Two-electron density-matrix bounds for singlet ScOH with Sc–O at 2.1 Å, (10e, 11o)

The model geometry, chosen for the singlet, is linear, with these bond lengths in Å: Sc–O 1.78; O–H 0.97. From there Sc–O is set to 2.1 Å, the pieces moving rigidly. H is the Coulomb Hamiltonian of 10 electrons in the 11 natural orbitals of a ¹A₁ CASSCF/cc-pVDZ solution, with 10 inner orbitals (6 a₁, 2 b₁, 2 b₂) kept full. This finite model is defined by its integrals in double precision, and its lower bounds say nothing about the continuum.

Orbitals (C2v labels; main atomic weights; outer means beyond the valence shells):
1 (a₁): mainly s (σ); O 2s 85%, H 1s 11%
2 (a₁): σ(Sc–O, O–H); O 2p 73%, H 1s 21%
3 (b₁), 4 (b₂): O 2pπ
5 (a₁): σ on Sc; Sc 4s 79%, Sc 3d 15%
6 (a₂): Sc 3dδ
7 (b₁), 8 (b₂): outer O pπ
9 (a₁): σ*(O–H); H 1s 45%, O 2p 22%, non-valence 21%
10 (a₁): partly outer O sσ
11 (a₁): outer O dσ

The determinant Φ with occupations |22222000000⟩ lies at −835.2085 hartree. E is H's lowest singlet eigenvalue, in millihartree (mEh) from there, and −E will be called the correlation energy. How closely does each positivity condition bound E, and what does it forbid?

Energy bounds are rounded outwards (lower ones down, upper ones up). The gaps and percentages that follow come from the printed numbers, and are rounded down where marked ≥.

⟨H⟩ is linear in the one- and two-electron density matrices (the moments), so its minimum under conditions that every state obeys is a lower bound, here certified in interval arithmetic. The minimizing moments are called the optimum. With annihilators a, occupations n = a†a and their total N, ⟨B†B⟩ ≥ 0 for any linear combination B of monomials aa (D), a†a† (Q) or a†a (G). For aaa (T1) or a†aa (T2), the three-electron terms cancel in ⟨B†B + BB†⟩ ≥ 0. The moments are spin-invariant, and obey the sum rules ⟨X(N − 10)⟩ = ⟨XS_z⟩ = 0 for X = 1 or a†a. So the 10 electrons form 15 singlet and 30 triplet pairs, and the 12 holes 21 and 45. The 1,117 distinct moments fill blocks of these sizes.
operators | A₁ | A₂ | B₁ | B₂
D, Q, spin 0 | 28 | 10 | 14 | 14
D, Q, spin 1 | 17 | 10 | 14 | 14
G, spin 0 | 45 | 20 | 28 | 28
G, spin 1 | 45 | 20 | 28 | 28
T1, spin 1/2 | 132 | 92 | 108 | 108
T1, spin 3/2 | 36 | 41 | 44 | 44
T2, spin 1/2 | 402 | 277 | 326 | 326
T2, spin 3/2 | 168 | 133 | 152 | 152

H couples Φ by V = 26 mEh to a function with occupations |22220200000⟩ that lies Δ = 141 above it, so those two alone reach about Δ/2 − √(V² + Δ²/4) = −4.6. Full CI (15,568 ¹A₁ functions) gives a state Ψ with the leading weights |22222000000⟩ 0.919, |22220200000⟩ 0.030, |22112011000⟩ 0.0072, |21122010100⟩ 0.0047, |21212001100⟩ 0.0047, |22022020000⟩ 0.0047 and occupations 1.984, 1.971, 1.970, 1.970, 1.936, 0.063, 0.029, 0.029, 0.026, 0.017, 0.003. Ψ proves E ≤ −152.802 and is numerically exact, so a lower bound's gap to that is its own slack. Among cheaper upper bounds, CISD (149 functions) gives −141.6, CISDT (913 functions) gives −142.0 and CISDTQ (3,501 functions) gives −152.26.

In the ladder, Pauli caps each spin orbital at one electron. An eigenvalue is the least value of a condition's mean square over B with coefficients of norm 1, and the last column has those below −10⁻⁵ of the next two conditions, at each optimum.
conditions | E ≥ | gap | gap over −E | seconds | eigenvalues
D | −7639 | 7486.198 | 4899% | 0.4 | Q −3.5, G −17
D+Pauli | −6071 | 5918.198 | 3873% | 0.4 | Q −1.0, G −6.1
DQ | −2113 | 1960.198 | 1283% | 0.5 | G −2.8, T1 −0.50
DG | −179.7 | 26.898 | 18% | 0.7 | Q −0.042, T1 −0.042
DQG | −173.5 | 20.698 | 14% | 0.8 | T1 −0.0076, T2 −0.017
DQG+T1 | −162.05 | 9.248 | 6.1% | 2.3 | T2 −0.0040
DQG+T2 | −153.412 | 0.610 | 0.40% | 21 | T1 −0.00003
DQG+T1+T2 | −153.411 | 0.609 | 0.40% | 24 | –

D alone lets orbital 1 [mainly s (σ)] hold 4.40 electrons, and Pauli closes 21% of the D gap.

The D+Pauli optimum violates Q, for example on orbital 5 [σ on Sc]. For B = a†₅↑a†₅↓, B†B = (1−n₅↑)(1−n₅↓) = 1 − n₅↑ − n₅↓ + n₅↑n₅↓ has the mean 0.032 in Ψ, but −0.959 in that optimum. In all, Q closes 67% of the D+Pauli gap. Imposing this inequality alone gives E ≥ −6017, or 1.4% of the gain from Q.

The DQ optimum violates G, for example on orbitals 2 [σ(Sc–O, O–H)], 9 [σ*(O–H)] and 10 [partly outer O sσ]. Take B₁ = a†₉↑a₁₀↑ and B₂ = a†₂↑a₁₀↑.
rounded mean of | Ψ | DQ
B₁†B₁ = (1−n₉↑)n₁₀↑ = n₁₀↑ − n₉↑n₁₀↑ | 0.008 | −0.010
B₂†B₂ = (1−n₂↑)n₁₀↑ = n₁₀↑ − n₂↑n₁₀↑ | 0.002 | −0.036
B₁†B₂ = −n₁₀↑a†₂↑a₉↑ | 0.000 | −0.301
The last column's −0.036 for B₂ is already impossible, and the cross term makes it worse. For B = B₁ + B₂, ⟨B†B⟩ = −0.010 − 0.036 − 2×0.301 = −0.648, against 0.010 in Ψ. In all, G closes 99% of the DQ gap. Imposing this 2×2 block alone gives E ≥ −2092, or 1.1% of the gain from G. All of G on these 3 orbitals gives E ≥ −2045, or 3.5% of that gain.

The DG optimum violates Q, for example on orbitals 3, 4 [O 2pπ]. Take B₁ = a†₃↑a†₃↓ and B₂ = a†₄↑a†₄↓.
rounded mean of | Ψ | DG
B₁†B₁ = (1−n₃↑)(1−n₃↓) = 1 − n₃↑ − n₃↓ + n₃↑n₃↓ | 0.006 | 0.000
B₂†B₂ = (1−n₄↑)(1−n₄↓) = 1 − n₄↑ − n₄↓ + n₄↑n₄↓ | 0.006 | 0.000
B₁†B₂ = a₃↓a₃↑a†₄↑a†₄↓ = a†₄↑a†₄↓a₃↓a₃↑ | 0.002 | −0.011
In the last column B₁ has a mean square of about zero, which by Cauchy–Schwarz leaves no room for such a cross term. For B = B₁ + B₂, ⟨B†B⟩ = 0.000 + 0.000 − 2×0.011 = −0.022, against 0.016 in Ψ. In all, Q closes 23% of the DG gap. Imposing this 2×2 block alone gives E ≥ −179.4, or 4.8% of the gain from Q. All of Q on these 2 orbitals gives E ≥ −179.4, or 4.8% of that gain.

The DQG optimum violates T1, for example on orbitals 5 [σ on Sc], 6 [Sc 3dδ] and 10 [partly outer O sσ]. For B = a₁₀↑a₆↓a₅↑ (braces are anticommutators), {B†, B} = n₅↑n₆↓n₁₀↑ + (1−n₅↑)(1−n₆↓)(1−n₁₀↑) = 1 − n₅↑ − n₆↓ − n₁₀↑ + n₅↑n₆↓ + n₅↑n₁₀↑ + n₆↓n₁₀↑ has the rounded mean 0.000 in Ψ, but −0.003 in that optimum. In all, T1 closes 55% of the DQG gap. Imposing this inequality alone gives E ≥ −173.3, or 1.7% of the gain from T1. All of T1 on these 3 orbitals gives E ≥ −173.0, or 4.4% of that gain.

The DQG optimum violates T2, for example on orbitals 4 [O 2pπ], 5 [σ on Sc] and 6 [Sc 3dδ]. For B = a†₄↓a₆↑a₅↑, {B†, B} = (1−n₄↓)n₅↑n₆↑ + n₄↓(1−n₅↑)(1−n₆↑) = n₄↓ − n₄↓n₅↑ − n₄↓n₆↑ + n₅↑n₆↑ has the rounded mean 0.000 in Ψ, but −0.004 in that optimum. In all, T2 closes 97% of the DQG gap. Imposing this inequality alone gives E ≥ −173.2, or 1.5% of the gain from T2. All of T2 on these 3 orbitals gives E ≥ −173.1, or 2.0% of that gain.

The DQG+T1 optimum violates T2, for example on orbitals 2 [σ(Sc–O, O–H)], 9 [σ*(O–H)] and 11 [outer O dσ]. Take B₁ = a†₂↓a₁₁↑a₂↑ and B₂ = a†₁₁↓a₁₁↑a₉↑.
rounded mean of | Ψ | DQG+T1
{B₁†, B₁} = n₂↑(1−n₂↓)n₁₁↑ + (1−n₂↑)n₂↓(1−n₁₁↑) = n₂↓ − n₂↑n₂↓ + n₂↑n₁₁↑ − n₂↓n₁₁↑ | 0.00753 | 0.00686
{B₂†, B₂} = n₉↑n₁₁↑(1−n₁₁↓) + (1−n₉↑)(1−n₁₁↑)n₁₁↓ | 0.00032 | −0.00002
{B₁†, B₂} = [n₁₁↑ + (1−n₁₁↑)]a†₂↑a†₁₁↓a₉↑a₂↓ = a†₂↑a†₁₁↓a₉↑a₂↓ | 0.00078 | 0.00087
The last column's −0.00002 for B₂ is already impossible, and the cross term makes it worse. For B = B₁ − 5B₂, ⟨B†B + BB†⟩ = 0.00686 − 25×0.00002 − 10×0.00087 = −0.00234, against 0.00773 in Ψ. In all, T2 closes 93% of the DQG+T1 gap. Imposing this 2×2 block alone gives E ≥ −162.03, or 0.2% of the gain from T2. All of T2 on these 3 orbitals gives E ≥ −161.98, or 0.8% of that gain.

The optima's moments, here and above, are uncertified. In this selection, n with no arrow counts both spins, and S is an orbital's spin.
rounded mean of | Ψ | DQG+T1+T2 | DQG+T1 | DQG | DQ
n₁ | 1.984 | 1.984 | 1.983 | 1.980 | 1.377
n₂ | 1.971 | 1.971 | 1.968 | 1.967 | 1.361
n₃, n₄ | 1.970 | 1.970 | 1.965 | 1.961 | 1.427
n₅ | 1.936 | 1.936 | 1.932 | 1.924 | 1.002
n₆ | 0.063 | 0.064 | 0.072 | 0.083 | 1.000
n₇, n₈ | 0.029 | 0.029 | 0.031 | 0.033 | 0.511
n₉ | 0.026 | 0.027 | 0.029 | 0.031 | 0.619
n₁₀ | 0.017 | 0.017 | 0.019 | 0.022 | 0.643
n₁₁ | 0.003 | 0.003 | 0.004 | 0.006 | 0.123
a†₆↑a†₆↓a₅↓a₅↑ | −0.175 | −0.175 | −0.178 | −0.185 | 0.001
a†₇↑a†₇↓a₃↓a₃↑ | −0.071 | −0.072 | −0.074 | −0.073 | −0.236
a†₉↑a†₉↓a₂↓a₂↑ | −0.071 | −0.071 | −0.073 | −0.073 | −0.034
S₃·S₇ | −0.011 | −0.011 | −0.011 | −0.010 | −0.088
S₂·S₉ | −0.008 | −0.008 | −0.008 | −0.008 | −0.141

So −153.411 ≤ E ≤ −152.802. CISD provably holds at least 141.6/173.5 ≥ 81.6% of the correlation energy by DQG, and 141.6/153.411 ≥ 92.3% by DQG+T1+T2.